First hole band in a continuum model of twisted bilayer MoSe₂ at 2°, with a 5 meV bias

Take a moiré period of 9.4 nm and a mass of 0.6 mₑ, rounded so that a wave p = (h, j), in reciprocal vectors 60° apart, costs 38|p|² = 38(h² + hj + j²) meV. Summing over g = (1, 0), (−1, 1), (0, −1), and with illustrative couplings, one valley's holes see −22 Σ cos(g·r + 90°) + 2.5 in layer 1 and −22 Σ cos(g·r − 90°) − 2.5 in layer 2. Tunnelling out of layer 2 multiplies by −13 Σ exp(iq·r), over q = (−1/3, −1/3), (2/3, −1/3), (−1/3, 2/3). Bloch vector k has p = k + G + K in layer 1 and k + G − K in layer 2, with K = (1/3, 1/3). G is any reciprocal vector. With bands E₁(k) ≤ E₂(k) ≤ …, bound the first one's width W and the gap Δ = min E₂ − max E₁, and test whether the band is topological.

Bounds not marked as approximate are rounded outwards (lower ones down, upper ones up), scaled squared distances up and margins down. Percentages and bounds on W and Δ come from the printed numbers.

The potential is at least −59.7 and the tunnelling at most 39 in norm, so H ≥ 38|p|² − 98.7. Using that on the waves beyond a cutoff, in the Schur complement, gives a lower matrix to set against Ritz's. At Γ and ±K, combine each wave with its turns by 120°, which takes (1, 0) to (−1, 1), and by 240°, weighted by 1, ωᵐ and ω²ᵐ, with ω = exp(2πi/3). H conserves this rotation index m, and the waves with |p|² ≤ 1/3 give these small matrices:

k | m | layer: diagonal entry | size of coupling | lowest level ≤ | with more waves
Γ | 0 | 1: 38/3 + 2.5 − 22 cos 90° = 91/6; 2: 38/3 − 2.5 − 22 cos 90° = 61/6 | 26 | −13.45 | [−17.39, −17.38]
Γ | 1 | 1: 38/3 + 2.5 − 22 cos 210° ≈ 34.22; 2: 38/3 − 2.5 − 22 cos 210° ≈ 29.22 | 13 | 18.49 | [−2.55, −2.54]
Γ | 2 | 1: 38/3 + 2.5 − 22 cos 330° ≈ −3.89; 2: 38/3 − 2.5 − 22 cos 330° ≈ −8.89 | 13 | −19.62 | [−23.01, −23.00]
K | 0 | 1: 38/3 + 2.5 − 22 cos 90° = 91/6; 2: −2.5 | 13√3 | −17.85 | [−27.05, −27.04]
K | 1 | 1: 38/3 + 2.5 − 22 cos 330° ≈ −3.886 | – | −3.88 | [−16.42, −16.41]
K | 2 | 1: 38/3 + 2.5 − 22 cos 210° ≈ 34.22 | – | 34.22 | [2.18, 2.19]
−K | 0 | 1: 2.5; 2: 38/3 − 2.5 − 22 cos 90° = 61/6 | 13√3 | −16.50 | [−24.48, −24.47]
−K | 1 | 2: 38/3 − 2.5 − 22 cos 330° ≈ −8.886 | – | −8.88 | [−20.95, −20.94]
−K | 2 | 2: 38/3 − 2.5 − 22 cos 210° ≈ 29.22 | – | 29.22 | [1.23, 1.24]

In the whole zone |k| ≤ 1/√3, and one lower matrix serves for all levels below −14 if the omitted waves lie higher:

waves | omitted waves at least | upper − lower for E₁ and E₂ at the corners
24 | 38(√(13/3) − 1/√3)² − 98.7 ≈ −13 | up to about 558
42 | 38(√(19/3) − 1/√3)² − 98.7 ≈ 44 | up to about 0.25
72 | 38(√(31/3) − 1/√3)² − 98.7 ≈ 166 | up to about 0.0018

The rotations and a mirror with complex conjugation leave 1/6 of the zone, a triangle with corners Γ = (0, 0), K′ = (2/3, −1/3) and K = (1/3, 1/3) (K′ is equivalent to −K). Cut it into cells, and let μ ≤ E₁ be the lower matrix's least eigenvalue. For any point c, μ − 38|k − c|² is concave in k, so its least value at the corners bounds the whole cell. With rounded entries, four triangles give E₁ ≥ −28.36:

corners | μ there | c | 38 × squared distance to c | least difference
Γ, (1/3, −1/6), (1/6, 1/6) | −23.01, −24.52, −25.55 | (0.22, 0.05) | 2.36, 1.34, 0.39 | −25.94
(1/6, 1/6), (1/3, −1/6), K | −25.55, −24.52, −27.05 | (0.33, 0.15) | 0.93, 3.78, 1.31 | −28.36
(1/3, −1/6), (1/2, 0), K | −24.52, −25.85, −27.05 | (0.33, 0.15) | 3.78, 0.99, 1.31 | −28.36
(1/3, −1/6), K′, (1/2, 0) | −24.52, −24.48, −25.85 | (0.5, −0.09) | 1.77, 1.77, 0.31 | −26.29

From above, freeze each cell's lowest state at its centre. Its energy is convex in k, so the corners prove E₁ ≤ −21.61:

corners | frozen state's energy there
Γ, (1/6, −1/12), (1/6, 1/6) | −21.89, −23.04, −24.17
(1/6, −1/12), (1/3, −1/6), (1/6, 1/6) | −23.16, −23.72, −24.03
(1/6, 1/6), (1/3, −1/6), K | −25.31, −21.61, −25.55
(1/3, −1/6), K′, K | −22.95, −21.61, −23.21

E₂ is bounded from below like E₁, after adding to the lower matrix a large multiple of the projector on the centre's lowest state, which has rank one. Conversely, E₁ ≤ −27.0419 at K, E₁ ≥ −23.0043 at Γ and E₂ ≤ −20.9412 at −K, so Δ ≤ 2.0631 and W ≥ 4.0376. The slack is the distance to that, as a share of it. Now bisect the worst cell repeatedly, each half keeping its parent's bound if that is better. Here the corner values and distances aren't rounded.

triangles, at most | min E₁ ≥ | max E₁ ≤ | min E₂ ≥ | W ≤ | slack | time
4 | −28.33 | −21.61 | −21.65 | 6.72 | 66% | 0.1 s
16 | −27.054 | −22.976 | −20.944 | 4.078 | 1.0% | 0.7 s
64 | −27.0427 | −23.0041 | −20.9433 | 4.0386 | 0.025% | 1.8 s

So 4.0376 ≤ W ≤ 4.0386 and 2.0608 ≤ Δ ≤ 2.0631 meV. The band is isolated, with Δ/W ≥ 0.51, and has m = 2, 0 and 0 at Γ, K and −K. Up to sign, their sum is the Chern number modulo 3, so it isn't zero.

As the tunnelling varies from its 13 meV, these are the lowest state's m and the least margin by which it lies below the next:

tunnelling | Γ | K | −K
2 | 2, by 5.1 | 0, by 6.8 | 1, by 3.0
5 | 2, by 5.9 | 0, by 7.2 | 1, by 2.3
12 | 2, by 7.1 | 0, by 9.9 | 0, by 2.5
30 | 0, by 17 | 0, by 26 | 0, by 24

So bands 1 and 2 touch at −K between 5 and 12, and at Γ between 12 and 30.